Anharmonic zero-point energy of FCO⁺

In dimensionless normal coordinates q ∈ ℝ⁴, without rotational and Coriolis terms, model FCO⁺ by H = Σωᵢ(pᵢ² + qᵢ²)/2 + V₃ + V₄ + 0.3Σqᵢ⁶, with pᵢ = −i∂ᵢ. In cm⁻¹, ω₁ = 2511 (C–O stretch), ω₂ = 1226 (C–F stretch), ω₃ = 584 (bend) and ω₄ = 584 (bend), and

V₃ = −73q₁³ − 199q₁²q₂ + 61q₁q₂² + 79(q₁q₃² + q₁q₄²) − 48q₂³ + 81(q₂q₃² + q₂q₄²),
V₄ = 7.2q₁⁴ + 15q₁²q₂² − 34(q₁²q₃² + q₁²q₄²) + 2.5q₂⁴ − 12(q₂²q₃² + q₂²q₄²) + 4.5(q₃⁴ + q₄⁴) + 9.1q₃²q₄².

These are the leading terms, rounded, of a fit to B3LYP/def2-TZVPP gradients, and the sextic wall is added by hand. Bound the lowest eigenvalue E. All claims are about this model, not about experiment.

Bounds, including any figure marked "at least", are rounded outwards (lower ones down, upper ones up), and the threshold for t is rounded up. Widths and percentages come from the printed numbers.

The wall is needed. Without it, the potential along q = t(0, −1, 1, 0) is 905t² − 33t³ − 5t⁴, negative beyond t = 10.6, so a wave packet moved out there has arbitrarily low energy.

The harmonic ground state has energy 2452.5, plus ¾(7.2 + 2.5 + 9) + ¼(15 − 68 − 24 + 9.1) = −2.95 from V₄ and 2.25 from the wall. So E ≤ 2451.8. At second order, V₃'s mean slopes lower this by 90.5²/2452 = 3.3402, and its three-quantum states by 4.9909 (1.5845 from q₁²q₂). The result, 2443.4689, is no bound.

For polynomials Wᵢ(q), ‖(∂ᵢ + Wᵢ)ψ‖² ≥ 0 says that pᵢ² ≥ ∂ᵢWᵢ − Wᵢ². So E ≥ L if the potential plus Σωᵢ(∂ᵢWᵢ − Wᵢ²)/2 − L is a sum of squares. A semidefinite program finds W and Gram matrices of sizes 16, 8, 8 and 3, which are then made exact and checked. The slack is the distance from L to the best upper bound, 2443.39, relative to the 8.41 by which the harmonic state lies above that.

terms in Wᵢ | coefficients | L | slack | time
linear | 8 | 1531.0 | 10800% | 200 ms
linear, and qᵢ², qᵢ³ | 14 | 2219.0 | 2670% | 100 ms
any quadratic (without qᵢ³) | 22 | 2082.9 | 4290% | 100 ms
cubic in qᵢ and one other mode | 42 | 2441.9 | 18% | 200 ms
any cubic | 48 | 2442.0 | 17% | 200 ms

Ritz's method gives E ≤ 2448.47 with up to 2 quanta (15 states), 2443.41 with up to 4 quanta (70 states) and 2443.39 with up to 6 quanta (210 states). Up to 14 quanta change none of these digits.

The last certificate's largest terms are

W₁ ≈ 0.9962q₁ − 0.0655q₁q₂ − 0.0289q₁² + 0.0224q₃² + 0.0224q₄²
W₂ ≈ 0.9994q₂ − 0.072 − 0.0388q₂² + 0.0315q₃² + 0.0315q₄²
W₃ ≈ 0.9971q₃ + 0.0715q₂q₃ + 0.0402q₁q₃ − 0.0267q₁²q₃ − 0.0076q₂²q₃
W₄ ≈ 0.9971q₄ + 0.0715q₂q₄ + 0.0402q₁q₄ − 0.0267q₁²q₄ − 0.0076q₂²q₄

To first order, −199q₁²q₂ calls for 2·(−199)/6248 = −0.064 as the coefficient of q₁q₂ in W₁; the optimum has −0.065. The dual program is a relaxation: it minimizes the energy over moments of q that obey just these inequalities. The next table gives the fall in L when one Wᵢ alone is kept linear, and uncertified moments for linear W / cubic W / the best Ritz state.

mode | loss | ⟨q⟩ | ⟨q²⟩ | ⟨q⁴⟩
1 (2511) | 250 | −0.095 / −0.0005 / −0.001 | 0.817 / 0.507 / 0.507 | 23.26 / 0.77 / 0.77
2 (1226) | 50 | 0.032 / 0.075 / 0.074 | 0.716 / 0.513 / 0.512 | 15.40 / 0.78 / 0.79
3 (584) | 1.6 | 0 | 0.970 / 0.503 / 0.501 | 27.63 / 0.77 / 0.75
4 (584) | 1.6 | 0 | 0.970 / 0.503 / 0.501 | 27.63 / 0.77 / 0.75

Of the first row's slack, the second row (one-mode terms) removes 75%, and the fourth (those and pairs of modes) 99.84%. For this model of FCO⁺, 2442.0 ≤ E ≤ 2443.39, a width of 0.057% of E. The harmonic value 2452.5 is too high by at least 9.1, and the second-order one is too high by at least 0.078. With the wall raised from 0.3, the same methods give [2444.9, 2448.0] (width 3.1) at 0.9 and [2454.4, 2462.8] (width 8.4) at 3.

Gaps and ratios use the printed bounds unless stated. Intermediate decimals and uncertified values are each rounded from full precision. The final lower bound is the row 'any cubic', and needs its whole certificate, not just the terms printed.